A wire network of eight cells at flux 1/5 per square

· 1 2 · ·
· 3 4 · ·
5 6 7 8 8

Equal digits mark the unit squares of one cell, and thin wires follow the cells' outlines. With f = 1/5 flux quanta per square, bound the lowest eigenvalue λ of (−i d/ds − a)², where a is the vector potential along a wire and junctions are Kirchhoff. In a superconductor, λ sets the Little–Parks shift of Tc.

Bounds are rounded outwards (lower ones down, upper ones up). Percentages come from the printed bounds.

From the picture's lower left corner, the junctions are at A(2, 3), B(1, 2), C(2, 2), D(3, 2), E(1, 1), F(2, 1), G(3, 1), H(1, 0), I(2, 0), J(3, 0). A ring of length P whose flux is δ from an integer costs at least (2πδ/P)². Share out each wire's kinetic energy among rings:

cells enclosed | wires | P | flux | level | share | share×level ≥
1 | AB AC BC | 4 | 1/5 | π²/100 | 1/6 | 0.016
2 | AC AD CD | 4 | 1/5 | π²/100 | 1/6 | 0.016
5 | EH EH′ | 4 | 1/5 | π²/100 | 1/2 | 0.049
8 | GJ GJ′ | 6 | 2/5 | 4π²/225 | 1/2 | 0.087
1, 2 | AB AD BC CD | 6 | 2/5 | 4π²/225 | 1/3 | 0.058
1, 3 | AB AC BE CF EF | 6 | 2/5 | 4π²/225 | 1/6 | 0.029
2, 4 | AC AD CF DG FG | 6 | 2/5 | 4π²/225 | 1/6 | 0.029
3, 4 | BC BE CD DG EF FG | 6 | 2/5 | 4π²/225 | 1/6 | 0.029
3, 6 | BC BE CF EH FI HI | 6 | 2/5 | 4π²/225 | 1/6 | 0.029
4, 7 | CD CF DG FI GJ IJ | 6 | 2/5 | 4π²/225 | 1/3 | 0.058
5, 6 | EF EH′ FI HI | 6 | 2/5 | 4π²/225 | 1/3 | 0.058
6, 7 | EF EH FG GJ HI IJ | 6 | 2/5 | 4π²/225 | 1/6 | 0.029
7, 8 | FG FI GJ′ IJ | 8 | 3/5 | π²/100 | 1/6 | 0.016
2, 3, 4 | AC AD BC BE DG EF FG | 8 | 3/5 | π²/100 | 1/6 | 0.016
1, 3, 5, 6, 7, 8 | AB AC BE CF EH′ FG GJ′ HI IJ | 16 | 7/5 | π²/400 | 1/6 | 0.004
1, 2, 3, 4, 6, 7, 8 | AB AD BE DG EH GJ′ HI IJ | 14 | 8/5 | 4π²/1225 | 1/6 | 0.005

No wire's shares may exceed 1 in all, and each wire collects share×level from every ring through it. The phase θ is for later.

wire | cells beside it | ℓ | θ = 2πf∫x dy | share used | cost per probability
AB | 1 | 2 | −2π/5 | 1 | 0.016 + 0.058 + 0.029 + 0.004 + 0.005 = 0.112
AC | 1, 2 | 1 | −4π/5 | 1 | 0.016 + 0.016 + 0.029 + 0.029 + 0.016 + 0.004 = 0.110
AD | 2 | 2 | −6π/5 | 1 | 0.016 + 0.058 + 0.029 + 0.016 + 0.005 = 0.124
BC | 1, 3 | 1 | 0 | 1 | 0.016 + 0.058 + 0.029 + 0.029 + 0.016 = 0.148
BE | 3 | 1 | −2π/5 | 1 | 0.029 + 0.029 + 0.029 + 0.016 + 0.004 + 0.005 = 0.112
CD | 2, 4 | 1 | 0 | 1 | 0.016 + 0.058 + 0.029 + 0.058 = 0.161
CF | 3, 4 | 1 | −4π/5 | 1 | 0.029 + 0.029 + 0.029 + 0.058 + 0.004 = 0.149
DG | 4 | 1 | −6π/5 | 1 | 0.029 + 0.029 + 0.058 + 0.016 + 0.005 = 0.137
EF | 3, 6 | 1 | 0 | 1 | 0.029 + 0.029 + 0.058 + 0.029 + 0.016 = 0.161
EH | 5, 6 | 1 | −2π/5 | 1 | 0.049 + 0.029 + 0.029 + 0.005 = 0.112
EH′ | 5 | 3 | 0 | 1 | 0.049 + 0.058 + 0.004 = 0.111
FG | 4, 7 | 1 | 0 | 1 | 0.029 + 0.029 + 0.029 + 0.016 + 0.016 + 0.004 = 0.123
FI | 6, 7 | 1 | −4π/5 | 1 | 0.029 + 0.058 + 0.058 + 0.016 = 0.161
GJ | 7, 8 | 1 | −6π/5 | 1 | 0.087 + 0.058 + 0.029 = 0.174
GJ′ | 8 | 5 | −2π | 1 | 0.087 + 0.016 + 0.004 + 0.005 = 0.112
HI | 6 | 1 | 0 | 1 | 0.029 + 0.058 + 0.029 + 0.004 + 0.005 = 0.125
IJ | 7 | 1 | 0 | 1 | 0.058 + 0.029 + 0.016 + 0.004 + 0.005 = 0.112

The cheapest wire bounds the whole, so λ ≥ 0.110, set by AC. From above, London's trial state has constant modulus. If its phase winds (0, 0, 0, 0, 0, 0, 0, 1) times around the cells, its loop currents 2πj obey Kirchhoff's equations, with lengths as resistances and winding − flux as the source:

4j₁ − j₂ − j₃ = −1/5
−j₁ + 4j₂ − j₄ = −1/5
−j₁ + 4j₃ − j₄ − j₆ = −1/5
−j₂ − j₃ + 4j₄ − j₇ = −1/5
4j₅ − j₆ = −1/5
−j₃ − j₅ + 4j₆ − j₇ = −1/5
−j₄ − j₆ + 4j₇ − j₈ = −1/5
−j₇ + 6j₈ = 1 − 2/5

Thus j ≈ (−0.11499, −0.11354, −0.14641, −0.13916, −0.08287, −0.13149, −0.09669, 0.08388), and Σj×(right side) ≈ 0.21536. Times 4π², over the total length 25, this gives λ ≤ 0.3401. The windings (0, 0, 0, 0, 0, 0, 0, 0) give the next-lowest value, 0.3521.

Solving on each wire gives an exact count. The levels below k² number Σ⌊kℓ/π⌋ plus the negative pivots of the Hermitian matrix with diagonal Σ cot kℓ and off-diagonals −Σexp(iθ)/sin kℓ.

Here every kℓ is below π, so only the pivots count.

k | pivots, A to J | count
0.5017 | 3.10, 3.83, 4.34, 2.48, 3.79, 4.51, 1.49, 1.41, 1.95, 0.00038 | 0
0.5018 | 3.10, 3.83, 4.33, 2.48, 3.79, 4.51, 1.48, 1.40, 1.94, −0.0045 | 1

The count gives 0.25170 ≤ λ ≤ 0.25181. The rings reach 44% of that upper bound, and London's exceeds it by 35%.

The three methods at this and other fields:

flux f | rings' bound, best shares | λ | London's bound | windings
1/20 | 0.0126 | 0.0219 to 0.0220 | 0.0221 | (0, 0, 0, 0, 0, 0, 0, 0)
1/10 | 0.0507 | 0.0864 to 0.0865 | 0.0881 | (0, 0, 0, 0, 0, 0, 0, 0)
1/5 | 0.118 | 0.25170 to 0.25181 | 0.341 | (0, 0, 0, 0, 0, 0, 0, 1)
3/10 | 0.125 | 0.255 to 0.256 | 0.443 | (0, 0, 1, 0, 0, 0, 0, 1)
2/5 | 0.0605 | 0.197 to 0.198 | 0.472 | (1, 0, 0, 1, 0, 1, 0, 1)
1/2 | 0.112 | 0.174 to 0.175 | 0.453 | (0, 1, 1, 0, 1, 0, 1, 1)